Raising a lower bound a few operators at a time: 4 electrons in 5 orbitals of ammonia oxide with its N–O bond stretched to 1.55 Å

Ammonia oxide (H₃NO, SMILES [NH3+][O-]), with its N–O bond stretched from 1.35 to 1.55 Å. Bond lengths in Å: N–H3, N–H4 1.04. We keep 4 electrons in 5 delocalized RHF/6-31G orbitals, named by their main parts, and freeze the other 14. Filled in the mean field: 1 = σ(N–H4) + σ(N–H3), 2 = σ(N–H4) − σ(N–H3). Empty: 3 = σ*(N–O), 4 = σ*(N–O) − σ*(N–H3) − σ*(N–H4), 5 = σ*(N–H3) − σ*(N–H4).

Let a_p and b_p remove an up and a down electron from orbital p, and E_pq = a_p†a_q + b_p†b_q. Then H = Σ h_pq E_pq + ½ Σ (pq|rs) (E_pq E_rs − δ_qr E_ps) is defined by these rounded integrals, with h_pq = h_qp and (pq|rs) = (qp|rs) = (rs|pq). Any others are set to zero. That can drop small repulsion integrals, apart from their mean field, which we add to h. With that and the rounding, this H is only a model of the active space. Energies are in millihartree.
h11 = −2757, h22 = −2359, h33 = −1149, h44 = −1560, h55 = −1523, h13 = −37, h14 = 326, h25 = 226, h34 = 93
(11|11) = 702, (11|22) = 594, (11|33) = 386, (11|44) = 583, (11|55) = 560, (22|22) = 594, (22|33) = 391, (22|44) = 522, (22|55) = 564, (33|33) = 671, (33|44) = 371, (33|55) = 382, (44|44) = 531, (44|55) = 516, (55|55) = 566
(12|12) = 130, (13|13) = 24, (14|14) = 124, (15|15) = 52, (23|23) = 15, (24|24) = 63, (25|25) = 139, (34|34) = 39, (35|35) = 27, (45|45) = 105
(11|13) = 13, (11|14) = −133, (11|25) = −59, (11|34) = −40, (22|13) = 12, (22|14) = −72, (22|25) = −81, (22|34) = −25, (33|13) = 54, (33|14) = −58, (33|25) = −87, (33|34) = 82, (44|13) = 4, (44|14) = −84, (44|25) = −32, (44|34) = −29, (55|13) = 7, (55|14) = −56, (55|25) = −68, (55|34) = −27
(12|15) = 27, (12|24) = 49, (12|35) = −46, (12|45) = 99, (13|14) = −23, (13|25) = −31, (13|34) = 6, (14|25) = 92, (14|34) = −8, (15|23) = −20, (15|24) = 51, (15|35) = −11, (15|45) = 46, (23|24) = −14, (23|35) = −6, (23|45) = −14, (24|35) = −24, (24|45) = 61, (25|34) = −26, (35|45) = −37

E₀ is the lowest energy of this finite-basis H for 4 electrons with total spin 0. ⟨H⟩ is linear in the moments γ_pq = ⟨E_pq⟩ and Γ(pq|rs) = ⟨E_pq E_rs⟩ − δ_qr γ_ps, the spin-free one- and two-electron reduced density matrices (RDMs). As H is real, we can take the state to be real, with γ_pq = γ_qp and Γ(pq|rs) = Γ(rs|pq) = Γ(qp|sr). Minimizing ⟨H⟩ over all values of the moments that meet a chosen set of necessary conditions is a semidefinite program, and gives a lower bound (the variational 2-RDM method, or bootstrap).

Our operators are the excitations E_pq, the triplet excitations M_pq = √6 b_p†a_q, the singlet pairs S_pq = b_q a_p + b_p a_q, the triplet pairs T_pq = √6 a_q a_p, the hole pairs S† and T†, and c_p = √2 a_p and c†. The square roots only clear fractions. Averaging a state over all directions of its spin leaves γ and Γ unchanged, so we always do so, for trial states too. Then γ and Γ determine the averages of our operators' products. Normal ordering gives
⟨E_pq†E_rs⟩ = δ_pr γ_qs + Γ(qp|rs)
⟨S_pq†S_rs⟩ = Γ(pr|qs) + Γ(ps|qr)
For holes, add 2δ_pq w_rs + 2δ_rs w_pq − δ_ps w_rq − δ_rq w_ps to each Γ(pq|rs), where w = δ − γ.

The N-representability conditions that we impose are:
- Sum rules, two for the number of electrons and one for the total spin: Σ γ_pp = 4, Σ_r Γ(pq|rr) = 3γ_pq and Σ_r Γ(pr|rq) = 0.
- Box bounds: 0 ≤ γ_pp ≤ 2, 0 ≤ Γ(pp|qq) ≤ 4, and any other γ is within ±1 and Γ within ±2.
- ⟨A†A⟩ ≥ 0 for each single operator A above.
- The square O†O has ⟨O†O⟩ ≥ 0 for every real combination O of the operators in a chosen basis, so that their moment matrix ⟨A†B⟩ is positive semidefinite. It has a block for each type of operator, and the constant 1 counts as type E. Complete blocks give the P (S, T), Q (S†, T†) and G (E, M) conditions.

This H is small enough to diagonalize, so we do that first. To make a trial state, we take the main kets of the exact lowest state, and optimize and round their amplitudes. This trial state, which we don't normalize, gives an upper bound. In its kets, pq creates the singlet pair a_p†b_q† + a_q†b_p†, and pp creates a_p†b_p†.
ψ = 500|11 22⟩ − 41|11 55⟩ − 29|22 44⟩ − 20|11 44⟩ + 17|12 45⟩ − 11|22 55⟩ − 7|12 35⟩ − 7|14 25⟩ + 6|22 34⟩ + 5|11 34⟩ − 5|22 33⟩ + 5|44 55⟩ − 4|11 33⟩ + 2|13 25⟩ − |34 55⟩
Its energy is U ≈ −6858.365, and its correlation energy, counted from its first ket, is 38. The orbitals hold 1.98, 1.97, 0.00, 0.02 and 0.02 electrons, each rounded separately. By the gap we mean U minus the lower bound, and by a gain or loss a rise or fall of the lower bound. We also solve with complete blocks beforehand, and use that bound and E₀ to judge our progress and decide when to stop.

We start with these operators in the basis:
Complete blocks: M, T, T†
The bound is then −6919.9.

At each step we look for single operators or small groups that would rule out the current minimizer, and shortlist them, mainly by cheap estimates that use ψ. We try each candidate by solving again, and keep the one that raises the bound most per operator. Those that we show or work through are picked afterwards: the winner, and a sample that favours large gains and violations. Choices are made before rounding, and ties or very near ties are broken arbitrarily. Gains, losses and computed bounds follow from the rounded gaps, so a very small gain or loss shows as zero. Moments, matrix entries, weights and other diagnostics are each rounded from unrounded values, so they can disagree in the last digits, or show as zero when small. Numbers are computed in floating point unless they are called proved. Proved bounds are rounded outwards, and the windows between them come from the printed numbers, as do percentages. By the minimizer we mean the optimal moments, taken near their analytic centre if they aren't unique.

The dual solution is a certificate: it writes ⟨H⟩ as the bound plus nonnegative terms, such as weighted squares. A term's slack is its value in ψ, so the slacks add up to the gap and show where the bound, or ψ, falls short. In a tight certificate, an operator's square can therefore have a large weight only if the operator nearly annihilates ψ. A certificate's split into squares isn't unique, so squares that we quote in different places can come from different splits. If a square averages to −v at the minimizer, forcing it up to zero should raise the bound by about kv²/2, where k is its stiffness. A new operator often gains more than that, since it allows other squares too. One extra solve gives the stiffness of every square: 1/k = gᵀ(∇²Φ)⁻¹g, where g is the gradient of that average with respect to the independent moments, and Φ = −μ Σ log det is the interior-point solver's barrier, summed over the blocks and scalar inequalities, at the central path's point with μ = gap/200.

Step 1. The gap is 61.5. We try 22 candidates, and show 11.
Terms with most slack, taking at most one from each block: the square of M15 + 0.92 M24 − 0.24 M42 − 0.23 M51 + … with weight 69 has 22.
(a) The minimizer has Γ(14|25) = −0.53 (−0.12 in ψ; coefficient 184 in ⟨H⟩, counting every term with this moment), γ22 = 1.91, γ44 = 0.07, γ55 = 0.07, Γ(14|41) = −0.02, Γ(14|52) = −0.03, Γ(25|25) = −0.29 and Γ(25|52) = −0.03. For O = E14 + 0.7 E25 + 0.4 E52,
⟨O†O⟩ = [γ44 + Γ(14|41)] + 0.49[γ55 + Γ(25|52)] + 0.16[γ22 + Γ(25|52)] + 1.4Γ(14|52) + 0.8Γ(14|25) + 0.56Γ(25|25) = 0.05 + 0.02 + 0.30 − 0.04 − 0.42 − 0.16 = −0.25, against 0.18 in ψ.
Adding E14, E25 and E52 would give the enlarged matrix the lowest eigenvalue −0.16, whose eigenvector's square has stiffness 1100, which suggests a gain of 14. They gain 17.8.
(b) The minimizer has γ11 = 1.93. For O = E25 + 0.3 E41,
⟨O†O⟩ = [γ55 + Γ(25|52)] + 0.09[γ11 + Γ(14|41)] + 0.6Γ(14|25) = 0.040 + 0.172 − 0.318 = −0.106, against 0.13 in ψ.
Adding E25 and E41 would give eigenvalue −0.11 and stiffness 1400, so we expect 8.5. They gain 7.2.
(c) The minimizer has Γ(12|45) = −0.073 (−0.01 in ψ; coefficient 198 in ⟨H⟩), Γ(11|44) = 0.05, Γ(15|42) = −0.003 and Γ(22|55) = 0.04. For O = S25 + 0.9 S14,
⟨O†O⟩ = [Γ(22|55) + Γ(25|52)] + 0.81[Γ(11|44) + Γ(14|41)] + 1.8[Γ(12|45) + Γ(15|42)] = 0.010 + 0.024 − 0.137 = −0.103, against 0.004 in ψ.
Adding S14 and S25 would give eigenvalue −0.060 and stiffness 4200, so we expect 7.6. They gain 13.9.
Gains from other candidates: E12, E21 and E54 → 10.3; E12 and E54 → 5.7; E21 and E45 → 4.1; S13 and S25 → 2.5; S15 and S24 → 7.3; S33, S34 and S44 → 2.0; S12† and S45† → 2.9; S14† and S25† → 9.5.
We keep S14 and S25. Since S14 takes an electron from the nearly empty orbital 4, it nearly annihilates ψ, and its square averages to only 0.011 there. The new certificate has S14 in the square of S25 + 0.91 S14, with weight 247.

Step 2. The gap is 47.6. We try 22 candidates, and show 9.
The minimizer has Γ(45|54) = −0.035 (0.01 in ψ; coefficient 105 in ⟨H⟩), γ22 = 1.944 (1.975 in ψ), Γ(12|45) = −0.023 (−0.011 in ψ; coefficient 198 in ⟨H⟩), γ44 = 0.048 and Γ(12|21) = −1.931. For O = E12 + E54,
⟨O†O⟩ = [γ22 + Γ(12|21)] + [γ44 + Γ(45|54)] + 2Γ(12|45) = 0.013 + 0.013 − 0.046 = −0.020, against 0.026 in ψ.
Adding E12 and E54 would give eigenvalue −0.011 and stiffness 6900, so we expect 0.4. They gain 1.0.
Other candidates:
add | lowest eigenvector of the enlarged matrix | eigenvalue −v | eigenvector's square in ψ | k | kv²/2 | gain
E12, E53, E54 | 0.7 E12 + 0.6 E54 − 0.4 E53 | −0.014 | 0.013 | 6100 | 0.6 | 1.5
E14, E25, E41, E52 | 0.7 E25 + 0.7 E14 + 0.2 E52 + 0.2 E41 | −0.28 | 0.10 | 530 | 21 | 26.3
E14, E25, E52 | 0.8 E14 + 0.4 E25 + 0.3 E52 | −0.15 | 0.087 | 1200 | 14 | 17.4
E14, E52 | E14 + 0.3 E52 | −0.11 | 0.087 | 1500 | 9.1 | 11.8
E25, E41 | E25 + 0.3 E41 | −0.11 | 0.094 | 1400 | 8.5 | 10.6
S13 | 0.7 S25 − 0.7 S13 + 0.3 S14 | −0.0072 | 0.0019 | 6700 | 0.2 | 0.7
S12†, S35†, S45† | S12† + 0.2 S45† − 0.06 S35† | −0.026 | 0.017 | 4700 | 1.6 | 2.3
S15†, S23†, S24† | 0.7 S15† + 0.7 S24† − 0.3 S23† | −0.023 | 0.0051 | 4400 | 1.2 | 2.3
We keep E14, E25, E41 and E52. To see why E25 and E41 go together, note that E25|12 45⟩ = −E41|11 22⟩ and E25|14 25⟩ = 2 E41|11 22⟩. In ψ, |12 45⟩, |14 25⟩ and |11 22⟩ have amplitudes 17, −7 and 500, so they cancel in E25 + 0.062 E41. Its square averages to 0.014 in ψ, against 0.022 for E25 alone. The new certificate has E41 in the square of E25 + 0.96 E14 + 0.17 E52 + 0.15 E41, with weight 116, and its cross terms with E41 supply 36 of the coefficient 184 of Γ(14|25) in ⟨H⟩.

Step 3. The gap is 21.29. We try 23 candidates, and show 10.
Slack in each block or other part of the certificate, leaving out any that rounds to zero: E 0.9, M 18.1, S 0.9, T 1.4.
Terms with most slack: the square of M12 − 0.65 M45 − 0.59 M21 + 0.52 M54 + … with weight 28 has 5.
(a) The minimizer has Γ(13|25) = 0.20 (0.04 in ψ; coefficient −62 in ⟨H⟩) and Γ(25|25) = −0.23 (−0.16 in ψ; coefficient 139 in ⟨H⟩). For A = E25, B = E31, C = E52 and D = E41,
⟨A†A⟩ = γ55 + Γ(25|52) = 0.0470
⟨A†B⟩ = Γ(13|25) = 0.204, ⟨B†B⟩ = γ11 + Γ(13|31) = 1.96
⟨A†C⟩ = Γ(25|25) = −0.226, ⟨B†C⟩ = Γ(13|52) = 0.01, ⟨C†C⟩ = γ22 + Γ(25|52) = 1.96
⟨A†D⟩ = Γ(14|25) = −0.121, ⟨B†D⟩ = Γ(13|41) = 0.00, ⟨C†D⟩ = Γ(14|52) = 0.01, ⟨D†D⟩ = γ11 + Γ(14|41) = 1.97
So O = A − 0.1B + 0.1C + 0.06D has ⟨O†O⟩ = −0.0073, against 0.013 in ψ.
Adding E31 would give eigenvalue −0.019 and stiffness 5600, so we expect 1.0. It gains 2.24.
(b) The minimizer has Γ(13|25) = 0.204 (0.04 in ψ; coefficient −62 in ⟨H⟩), γ22 = 1.95, γ33 = 0.014, γ55 = 0.041, Γ(13|31) = −0.002, Γ(13|52) = 0.007, Γ(25|25) = −0.23 and Γ(25|52) = 0.006. For O = E13 − 0.6 E25 − 0.2 E52,
⟨O†O⟩ = [γ33 + Γ(13|31)] + 0.36[γ55 + Γ(25|52)] + 0.04[γ22 + Γ(25|52)] − 1.2Γ(13|52) − 0.4Γ(13|25) + 0.24Γ(25|25) = 0.012 + 0.017 + 0.078 − 0.008 − 0.082 − 0.055 = −0.038, against 0.039 in ψ.
Adding E13 would give eigenvalue −0.040 and stiffness 2200, so we expect 1.8. It gains 2.71.
Gains from other candidates: E12, E21 and E45 → 5.18; E12, E35 and E45 → 4.45; E22 → 0.62; E33 → 0.21; E43 → 0.30; S13 → 1.99; S13 and S44 → 3.22; S22, S44 and S55 → 3.48.
We keep E13, which moves an electron from σ*(N–O) to σ(N–H4) + σ(N–H3). Since E13 takes an electron from the nearly empty σ*(N–O), it nearly annihilates ψ, and its square averages to only 0.0014 there. The new certificate has E13 in the square of E25 + 0.87 E14 − 0.51 E13 + 0.18 E52 + …, with weight 118, and its cross terms with E13 supply −22 of the coefficient −62 of Γ(13|25) in ⟨H⟩.

Step 4. The gap is 18.58. We try 23 candidates, and show 8.
(a) The minimizer has Γ(24|54) = −0.011 (0.000 in ψ; coefficient 122 in ⟨H⟩) and Γ(15|42) = −0.006 (0.003 in ψ; coefficient 102 in ⟨H⟩). For A = S25, B = S14 and C = S44,
⟨A†A⟩ = Γ(22|55) + Γ(25|52) = 0.013
⟨A†B⟩ = Γ(12|45) + Γ(15|42) = −0.013, ⟨B†B⟩ = Γ(11|44) + Γ(14|41) = 0.012
⟨A†C⟩ = 2Γ(24|54) = −0.022, ⟨B†C⟩ = 2Γ(14|44) = −0.014, ⟨C†C⟩ = 2Γ(44|44) = 0.050
So O = A + 0.9B + 0.6C has ⟨O†O⟩ = −0.024, against 0.011 in ψ.
Adding S44 would give eigenvalue −0.011 and stiffness 7400, so we expect 0.45. It gains 1.32.
(b) The minimizer has Γ(12|54) = −0.047 (−0.023 in ψ; coefficient 198 in ⟨H⟩) and γ55 = 0.042 (0.023 in ψ). For A = S15† and B = S24†,
⟨A†A⟩ = 2 − γ11 − γ55 + Γ(11|55) + Γ(15|51) = 0.013
⟨A†B⟩ = Γ(12|54) + Γ(14|52) = −0.035, ⟨B†B⟩ = 2 − γ22 − γ44 + Γ(22|44) + Γ(24|42) = 0.020
So O = A + 0.9B has ⟨O†O⟩ = −0.034, against 0.010 in ψ.
Adding S15† and S24† would give eigenvalue −0.018 and stiffness 5700, so we expect 0.92. They gain 1.18.
(c) The minimizer has Γ(12|54) = −0.047 (−0.023 in ψ; coefficient 198 in ⟨H⟩), γ22 = 1.954 (1.975 in ψ), Γ(45|54) = −0.013 (0.006 in ψ; coefficient 105 in ⟨H⟩), γ55 = 0.042 and Γ(12|21) = −1.930. For O = E12 + 0.9 E45,
⟨O†O⟩ = [γ22 + Γ(12|21)] + 0.81[γ55 + Γ(45|54)] + 1.8Γ(12|54) = 0.024 + 0.023 − 0.085 = −0.038, against 0.0046 in ψ.
Adding E12 and E45 would give eigenvalue −0.021 and stiffness 12000, so we expect 2.6. They gain 4.06, though neither helps alone.
Gains from other candidates: E12, E35 and E45 → 5.56; E21 and E54 → 2.75; E31 → 0.70; E43 → 0.20; S22, S44 and S55 → 3.07.
We keep E12 and E45.

Step 5. The gap is 14.52. We try 32 candidates, and show 10.
Slack by part: E 1.3, M 12.4, S 0.7, T 0.1.
Terms with most slack: the square of M12 − 0.6 M24 + 0.58 M53 − 0.57 M54 + … with weight 43 has 3.4; the square of E12 + 0.95 E45 with weight 144 has 0.7.
(a) The minimizer has Γ(12|53) = 0.021 (0.008 in ψ; coefficient −92 in ⟨H⟩), γ22 = 1.961 (1.975 in ψ), Γ(12|54) = −0.029 (−0.023 in ψ; coefficient 198 in ⟨H⟩), γ55 = 0.036, Γ(12|21) = −1.933, Γ(35|53) = 0.001, Γ(35|54) = 0.006 and Γ(45|54) = −0.005. For O = E12 + 0.8 E45 − 0.6 E35,
⟨O†O⟩ = [γ22 + Γ(12|21)] + 0.64[γ55 + Γ(45|54)] + 0.36[γ55 + Γ(35|53)] + 1.6Γ(12|54) − 1.2Γ(12|53) − 0.96Γ(35|54) = 0.0280 + 0.0198 + 0.0133 − 0.0464 − 0.0252 − 0.0058 = −0.0163, against 0.0059 in ψ.
Adding E35 would give eigenvalue −0.0088 and stiffness 22000, so we expect 0.85. It gains 1.50.
(b) The minimizer has Γ(13|43) = −0.0017 (0.0000 in ψ; coefficient 12 in ⟨H⟩) and Γ(33|33) = 0 (0.00032 in ψ). For A = S33 and B = S14,
⟨A†A⟩ = 2Γ(33|33) = 0
⟨A†B⟩ = 2Γ(13|43) = −0.0035, ⟨B†B⟩ = Γ(11|44) + Γ(14|41) = 0.017
So O = A + 0.2B has ⟨O†O⟩ = −0.00072, against 0.0011 in ψ.
Adding S33 would give eigenvalue −0.0018 and stiffness 3200, so we expect 0.01. It gains 0.02.
(c) The minimizer has Γ(45|45) = −0.012 (0.009 in ψ; coefficient 105 in ⟨H⟩), Γ(24|24) = −0.14 (−0.08 in ψ; coefficient 63 in ⟨H⟩), Γ(25|25) = −0.20 (−0.16 in ψ; coefficient 139 in ⟨H⟩), Γ(22|22) = 1.95, Γ(44|44) = 0.018 and Γ(55|55) = 0.026. For O = S44 + S55 + 0.2 S22,
⟨O†O⟩ = 2Γ(44|44) + 2Γ(55|55) + 0.08Γ(22|22) + 4Γ(45|45) + 0.8Γ(24|24) + 0.8Γ(25|25) = 0.036 + 0.052 + 0.156 − 0.048 − 0.112 − 0.160 = −0.076, against 0.049 in ψ.
Adding S22, S44 and S55 would give eigenvalue −0.044 and stiffness 2400, so we expect 2.3. They gain 2.72, and separately they gain 0.14, 0.77 and 0.24.
Gains from other candidates: E21, E24 and E35 → 2.87; E22 → 0.50; E35 and E54 → 3.00; E53 → 0.89; E54 → 1.32; S11, S44 and S55 → 2.22; S55 → 0.24.
We keep E35.

Step 6. The gap is 13.02. We try 30 candidates, and show 11.
(a) The minimizer has Γ(45|45) = −0.011 (0.009 in ψ; coefficient 105 in ⟨H⟩), Γ(15|15) = −0.13 (−0.04 in ψ; coefficient 52 in ⟨H⟩), Γ(14|14) = −0.17 (−0.12 in ψ; coefficient 124 in ⟨H⟩), Γ(11|11) = 1.96, Γ(44|44) = 0.019 and Γ(55|55) = 0.024. For O = S44 + 0.8 S55 + 0.1 S11,
⟨O†O⟩ = 2Γ(44|44) + 1.28Γ(55|55) + 0.02Γ(11|11) + 3.2Γ(45|45) + 0.4Γ(14|14) + 0.32Γ(15|15) = 0.038 + 0.031 + 0.039 − 0.035 − 0.068 − 0.042 = −0.037, against 0.046 in ψ.
Adding S11, S44 and S55 would give eigenvalue −0.036 and stiffness 2800, so we expect 1.8. They gain 2.11, and separately they gain 0.25, 0.68 and 0.12.
(b) The minimizer has Γ(24|24) = −0.14 (−0.08 in ψ; coefficient 63 in ⟨H⟩), Γ(22|22) = 1.95 and Γ(25|25) = −0.19. For O = S44 + S55 + 0.2 S22,
⟨O†O⟩ = 2Γ(44|44) + 2Γ(55|55) + 0.08Γ(22|22) + 4Γ(45|45) + 0.8Γ(24|24) + 0.8Γ(25|25) = 0.038 + 0.048 + 0.156 − 0.044 − 0.112 − 0.152 = −0.066, against 0.049 in ψ.
Adding S22, S44 and S55 would give eigenvalue −0.042 and stiffness 2400, so we expect 2.1. They gain 2.49, and separately they gain 0.13, 0.68 and 0.12.
(c) The minimizer has Γ(15|32) = 0.005 (−0.001 in ψ; coefficient −40 in ⟨H⟩) and Γ(12|35) = 0.0067 (0.0035 in ψ; coefficient −92 in ⟨H⟩). For A = S13 and B = S25,
⟨A†A⟩ = Γ(11|33) + Γ(13|31) = 0.0030
⟨A†B⟩ = Γ(12|35) + Γ(15|32) = 0.0116, ⟨B†B⟩ = Γ(22|55) + Γ(25|52) = 0.019
So O = A − 0.5B has ⟨O†O⟩ = −0.0039, against 0.0011 in ψ.
Adding S13 would give eigenvalue −0.0044 and stiffness 15000, so we expect 0.15. It gains 0.26.
Gains from other candidates: E11 → 0.51; E21 and E54 → 4.32; E24 → 0.25; E31 → 0.68; E43 → 0.24; E53 → 1.05; E54 → 1.50; S15† and S24† → 0.83.
We keep E21 and E54.

Step 7. The gap is 8.70. We try 26 candidates, and show 7.
Slack by part: E 1.1, M 5.1, S 0.4, T 2.1.
(a) The minimizer has Γ(13|25) = 0.08 (0.04 in ψ; coefficient −62 in ⟨H⟩) and Γ(13|13) = −0.08 (−0.02 in ψ; coefficient 24 in ⟨H⟩). For A = E13, B = E25, C = E52 and D = E31,
⟨A†A⟩ = γ33 + Γ(13|31) = 0.0060
⟨A†B⟩ = Γ(13|52) = −0.0073, ⟨B†B⟩ = γ55 + Γ(25|52) = 0.031
⟨A†C⟩ = Γ(13|25) = 0.0843, ⟨B†C⟩ = Γ(25|25) = −0.181, ⟨C†C⟩ = γ22 + Γ(25|52) = 1.98
⟨A†D⟩ = Γ(13|13) = −0.075, ⟨B†D⟩ = Γ(13|25) = 0.084, ⟨C†D⟩ = Γ(13|52) = −0.01, ⟨D†D⟩ = γ11 + Γ(13|31) = 1.97
So O = A − 0.3B − 0.07C + 0.05D has ⟨O†O⟩ = −0.0016, against 0.0052 in ψ.
Adding E31 would give eigenvalue −0.0061 and stiffness 26000, so we expect 0.48. It gains 0.80.
(b) The minimizer has Γ(15|42) = −0.007 (0.003 in ψ; coefficient 102 in ⟨H⟩) and Γ(15|32) = 0.004 (−0.001 in ψ; coefficient −40 in ⟨H⟩). For A = S13, B = S25 and C = S14,
⟨A†A⟩ = Γ(11|33) + Γ(13|31) = 0.0031
⟨A†B⟩ = Γ(12|35) + Γ(15|32) = 0.0074, ⟨B†B⟩ = Γ(22|55) + Γ(25|52) = 0.0127
⟨A†C⟩ = Γ(11|34) + Γ(13|41) = −0.0041, ⟨B†C⟩ = Γ(12|45) + Γ(15|42) = −0.0129, ⟨C†C⟩ = Γ(11|44) + Γ(14|41) = 0.013
So O = A − B − 0.6C has ⟨O†O⟩ = −0.0049, against 0.0044 in ψ.
Adding S13 would give eigenvalue −0.0020 and stiffness 22000, so we expect 0.04. It gains 0.07.
Gains from other candidates: the constant → 0.17; E15 → 0.00; E15, E24 and E42 → 1.03; E24 → 0.23; E24 and E42 → 0.61.
We keep E31, which moves an electron from σ(N–H4) + σ(N–H3) to σ*(N–O).

Step 8. The gap is 7.90. We try 27 candidates, and show 7.
add | eigenvector | −v | in ψ | k | kv²/2 | gain
E15, E24, E42, E51 | 0.7 E24 + 0.6 E15 + 0.2 E21 + 0.2 E12 + … | −0.016 | 0.0031 | 8000 | 1.0 | 1.51
E24, E42 | 0.9 E24 + 0.3 E21 + 0.3 E12 + 0.2 E45 + … | −0.0084 | 0.0031 | 14000 | 0.49 | 0.65
E43 | 0.6 E43 − 0.6 E25 − 0.5 E14 − 0.3 E13 + … | −0.0029 | 0.0014 | 29000 | 0.12 | 0.24
S11, S22, S44, S55 | 0.7 S55 + 0.7 S44 + 0.1 S22 + 0.1 S11 + … | −0.053 | 0.0083 | 540 | 0.76 | 1.27
S33 | 0.7 S33 + 0.5 S14 + 0.4 S25 | −0.0013 | 0.0015 | 4100 | <0.01 | 0.01
S34 | 0.6 S14 + 0.6 S25 − 0.5 S34 | −0.0011 | 0.0019 | 16000 | 0.01 | 0.03
S11†, S22†, S44†, S55† | 0.7 S22† + 0.7 S11† + 0.1 S44† + 0.1 S55† | −0.042 | 0.010 | 770 | 0.68 | 1.13
We keep E15, E24, E42 and E51.

Step 9. The gap is 6.39. We try 25 candidates, and show 7.
Slack by part: E 0.8, M 5.0, S 0.3, T 0.3.
Terms with most slack: the square of M12 − 0.96 M54 + 0.49 M53 − 0.24 M21 + … with weight 29 has 1.9; the square of E12 + 0.84 E45 + 0.71 E24 + 0.55 E21 + … with weight 148 has 0.45.
add | eigenvector | −v | in ψ | k | kv²/2 | gain
1 | 0.7 E25 + 0.7 E14 − 0.1 E13 − 0.06 + … | −0.0038 | 0.0041 | 29000 | 0.21 | 0.43
E11 | 0.7 E25 + 0.7 E14 − 0.1 E13 − 0.03 E11 + … | −0.0041 | 0.0044 | 26000 | 0.22 | 0.44
E22 | 0.7 E25 + 0.7 E14 − 0.1 E13 − 0.03 E22 + … | −0.0040 | 0.0043 | 26000 | 0.21 | 0.43
S11, S22, S44 | S44 − 0.1 S25 + 0.1 S11 − 0.07 S14 + … | −0.028 | 0.010 | 3500 | 1.4 | 1.82
S22, S44, S55 | 0.8 S55 + 0.5 S44 + 0.2 S14 + 0.1 S22 + … | −0.027 | 0.014 | 1500 | 0.55 | 0.88
S55 | 0.7 S25 + 0.6 S14 + 0.2 S55 | −0.0018 | 0.0036 | 20000 | 0.03 | 0.09
S22†, S44†, S55† | S22† + 0.1 S55† + 0.07 S44† | −0.024 | 0.0059 | 4200 | 1.2 | 1.28
We keep S11, S22 and S44. Note that S44|22 44⟩ = S11|11 22⟩. These kets have amplitudes −29 and 500 in ψ, so they cancel in S44 + 0.058 S11. Its square averages to 0.0064 in ψ, against 0.020 for S44 alone. The new certificate has S11 in the square of S44 − 0.2 S25 − 0.15 S14 + 0.08 S11 + …, with weight 105, and its cross terms with S11 supply 35 of the coefficient 124 of Γ(14|14) in ⟨H⟩.

With 20 operators added, the bound is −6862.94 and the gap is 4.57. We stop here to keep the program small.

Gains from completing one block: E → 0.91; S → 1.00; S† → 1.98.
Completing every block, which gives all of P, Q and G, would leave a gap of 1.135. Adding the T1 and T2 conditions as well, ⟨O†O + OO†⟩ ≥ 0 for every cubic O, would leave 0.142.

Call an orbital full if it holds over 1.5 electrons in ψ, empty if under 0.5, and otherwise half-full. This is what the bound loses when a whole class of operators is taken out of the basis, leaving aside the constant and any linear operators:
block | takes electrons from | puts them into | operators | loss
E | full | full | 2 | 10.25
E | empty | full | 5 | 40.2
E | full | empty | 5 | 40.2
E | empty | empty | 3 | 10.30
M | full | full | 4 | 6.05
M | empty | full | 6 | 226.1
M | full | empty | 6 | 125.4
M | empty | empty | 9 | 1173
S | full, full | – | 2 | 1.72
S | empty, full | – | 2 | 0.65
S | empty, empty | – | 1 | 1.61
T | full, full | – | 1 | 0.00
T | empty, full | – | 6 | 0.93
T | empty, empty | – | 3 | 0.13
T† | – | full, full | 1 | 0.00
T† | – | empty, full | 6 | 0.00
T† | – | empty, empty | 3 | 0.00

The sum-of-squares certificate for the conditions that we chose, rounded to rational numbers and verified in exact arithmetic, proves E₀ ≥ −6862.94. These are some of its main squares:
weight | operator | slack
206 | E25 + 0.89 E14 − 0.19 E13 + 0.15 E52 + … | 0.18
178 | E12 + 0.95 E45 + 0.49 E24 + 0.47 E21 + … | 0.50
115 | M25 + 0.52 M14 + 0.12 M22 + 0.12 M11 + … | 0.08
108 | S44 − 0.09 S25 + 0.08 S11 + 0.05 S22 + … | 0.30
77 | M44 + 0.66 M43 + 0.4 M55 + 0.37 M11 + … | 0.22
75 | M15 + 0.8 M24 + 0.11 M53 − 0.08 M51 + … | 0.19
Note that E25|11 55⟩ = E52|11 22⟩. These kets have amplitudes −41 and 500 in ψ, so they cancel in E25 + 0.082 E52. Its square averages to 0.0086 in ψ, against 0.022 for E25 alone.

With the trial state, we have proved −6862.94 ≤ E₀ ≤ −6858.36, a window of 4.58, or 12% of ψ's correlation energy. Our earlier diagonalization gave E₀ ≈ −6858.50, so the lower bound is off by 4.44 and the upper by 0.14.